Which solvable potential comes closest to the Gaussian-screened Coulomb potential?

In the continuum in three dimensions, H = −½∇² + V(r) in atomic units, with V(r) = −e^(−0.25r²)/r. With n radial nodes, bound the level (n = 0, ℓ = 0) by pointwise comparison with solvable potentials. Errors, in brackets, are relative to the binding energy.

Bounds are rounded outwards (lower ones down, upper ones up). Errors and the gap come from the printed numbers.

Let U be V plus the centrifugal term. If U − W ≥ c everywhere, min–max puts each level above c plus W's level, and U − W ≤ c puts it below. Each c is proved in interval arithmetic, for rounded parameters. Only some of the forms tried are listed. On each side the last is the best, leaving aside any that barely improves on a simpler one. Errors are measured from the middle of the node count's interval.

For n = 0, ℓ = 0, U = −e^(−0.25r²)/r, and a validated node count gives −0.2615 < E < −0.2614.
- The Eckart form, W = ½[s(s − 1)α²/sinh²(αr) − bα coth(αr)], has the level ½[−b²/(2n + 2s)² − α²(n + s)²] if b > 2α(n + s)². With α = 0.36, s = 1 and b = 2.3: W = −0.414 coth(0.36r) and U − W ≥ 0.4117, tightest at r ≈ 0.78 and ∞. Adding ½[−(2.3/2)² − 0.36²] ≈ −0.7261 gives E ≥ −0.315 (20%).
- The Coulomb form, W = ½[s(s − 1)/r² − b/r], has the level ½[−b²/(2n + 2s)²]. With s = 1 and b = 2: W = −1/r and U − W ≤ 0.3191, tightest at r ≈ 2.2. Adding ½[−(2/2)²] ≈ −0.5000 gives E ≤ −0.180 (31%).
- Kratzer, with s = 1.05 and b = 2.37: W = 0.02625/r² − 1.185/r and U − W ≤ 0.4032, tightest at r ≈ 0.33 and 1.8. Adding ½[−(2.37/2.1)²] ≈ −0.6368 gives E ≤ −0.233 (11%).
The gap is 31%. This is how far the two best curves lie from U:
r | 0.26 | 0.61 | 1.2 | 2.2 | 3.6
probability inside r | 2% | 15% | 49% | 85% | 98%
Eckart, below | 0.243 | 0.010 | 0.024 | 0.080 | 0.058
Kratzer, above | 0.016 | 0.025 | 0.015 | 0.006 | 0.087